Sum-rule bounds on the π polarizability of pyrrolide

Pyrrolide, C₄H₄N⁻, is the planar ring N–CH–CH–CH–CH, numbered 1 to 5 in that order. The ring atoms lie on a circle in the yz plane, with z pointing from its centre to N1 and numbers increasing from +z towards +y, and outside bonds are radial. Its bonds, and their symmetric copies, are N1–C2 = 1.35, C2–C3 = 1.41, C3–C4 = 1.42 and C–H = 1.09 Å. Ĥ is the Coulomb Hamiltonian of 6 π electrons (30 more are frozen) in 5 orbitals: π₁² π₂² π₃² of Hartree–Fock (RHF) in cc-pVDZ, and the 2 virtual π combinations closest to the STO-3G space. Its rounded integrals define a finite-basis problem, not the continuum one. Energies are in Eh, with totals counted from E(RHF) = −208.218 Eh. The Fock levels are π₁ −0.301 (28% on N1), π₂ −0.090 (36% on N1), π₃ −0.064 (36% each on C2 and C5), π₄ 0.567 (36% on N1) and π₅ 0.576 (36% each on C3 and C4). Percentages are uncertified weights of orbitals on atoms and, below, of vectors in excitations i → a of the RHF determinant (only the largest are listed).

ψ is the lowest of 28 ¹A₁ states (in C₂v). An excited state n, at ω above it, has strength s = |⟨n|Y|ψ⟩|², where Y sums the electrons' coordinates. Bound α_yy = 2Σs/ω, and likewise α_zz, in atomic units, from the sums m_k = Σsωᵏ, which are expectation values in ψ, and a sharp floor under ω. Bounds are rounded outwards. Widths are taken from the printed bounds; other table entries, intermediate steps and diagnostics use unrounded values.

Y takes ψ into 22 excited ¹B₂ states, as 49% π₃ → π₄ and 44% π₂ → π₅. The lowest (52% π₃ → π₄) has ω ≥ Δ = 0.356. Both ψ and Δ come from an untimed diagonalization, and are then verified. The sums are m₀ = 3.51238, m₁ = 1.61646, m₂ = 0.766809 and m₃ = 0.382508. Putting every ω at Δ gives Unsöld's α_yy ≤ 2m₀/Δ = 7.0248/0.356 ≈ 19.8. The mean is a₁ = m₁/m₀ = 0.46022, so by convexity α_yy ≥ 7.0248/0.46022 ≈ 15.26. With the variance b₁² = m₂/m₀ − a₁² ≈ 0.00652, the worst case is a 2×2 matrix with elements a₁, b₁ and a* that has one level at Δ. That needs a* = 0.356 + 0.00652/(0.46022 − 0.356) ≈ 0.42, so α_yy ≤ 7.0248/(0.46022 − 0.00652/0.4185) ≈ 15.80. From m₃ the true element is a₂ ≈ 0.8336, and 7.0248/(0.46022 − 0.00652/0.8336) ≈ 15.527 is a lower bound again. In general the sums through m_2k fix k Lanczos steps, and α_yy = 2m₀/(a₁ − b₁²/(a₂ − b₂²/…)). As the derivatives of 1/ω alternate in sign, this is too low when cut off after a_k (Gauss), and too high when closed by the a* that puts a pole at Δ (Radau):
k | a_k | b_k | a* | α_yy ≥ | ≤ | width/middle
1 | 0.4602 | 0.08072 | 0.4185 | 15.26 | 15.80 | 3.5%
2 | 0.8336 | 0.2116 | 0.4638 | 15.527 | 15.563 | 0.23%
3 | 1.105 | 0.3524 | 0.5498 | 15.5414 | 15.5452 | 0.024%

The 3 steps take 0.3 ms. At k = 2, Gauss puts the rounded strengths 3.368 at 0.444 and 0.144 at 0.850, and Radau 0.387 at 0.356, 3.045 at 0.461 and 0.081 at 0.941. The uncertified spectrum's main lines are 0.0738 at 0.356 (52% π₃ → π₄), 3.24 at 0.444 (52% π₂ → π₅) and 0.132 at 0.769 (30% π₂² → π₄ π₅). Radau's pole at Δ gives 14% of its bound, but the real level only 2.7% of α_yy. The upper side has 53% of the unrounded slack. The oscillator strengths sum to 2m₁ = 3.23, against 6 active electrons.

Z takes ψ into 27 excited ¹A₁ states, as 49% π₃ → π₅ and 44% π₂ → π₄. The lowest (42% π₃ → π₅) has ω ≥ Δ = 0.348. Here m₀ = 3.556, so α_zz ≤ 7.113/0.348 ≈ 20.5, and then:
k | a_k | b_k | a* | α_zz ≥ | ≤ | width/middle
1 | 0.4677 | 0.07599 | 0.3962 | 15.20 | 15.70 | 3.2%
2 | 0.8018 | 0.1794 | 0.4273 | 15.444 | 15.470 | 0.17%
3 | 1.204 | 0.2730 | 0.4439 | 15.4531 | 15.4546 | 0.0097%

By each table's last row, the difference α_yy − α_zz lies in [0.0868, 0.0921], and its sign is settled at k = 2. At a frequency ν < 0.356, 2/ω becomes 1/(ω − ν) + 1/(ω + ν). At k = 3, the ν² coefficient of α_yy lies in [78.20, 78.50], and α_yy(ν) in:
ν | k = 1 | k = 2 | k = 3
0.11 | [16.18, 16.97] | [16.529, 16.594] | [16.5501, 16.5587]
0.21 | [19.2, 21.4] | [19.93, 20.20] | [19.996, 20.042]
0.32 | [29.5, 52.0] | [32.0, 37.1] | [32.4, 33.7]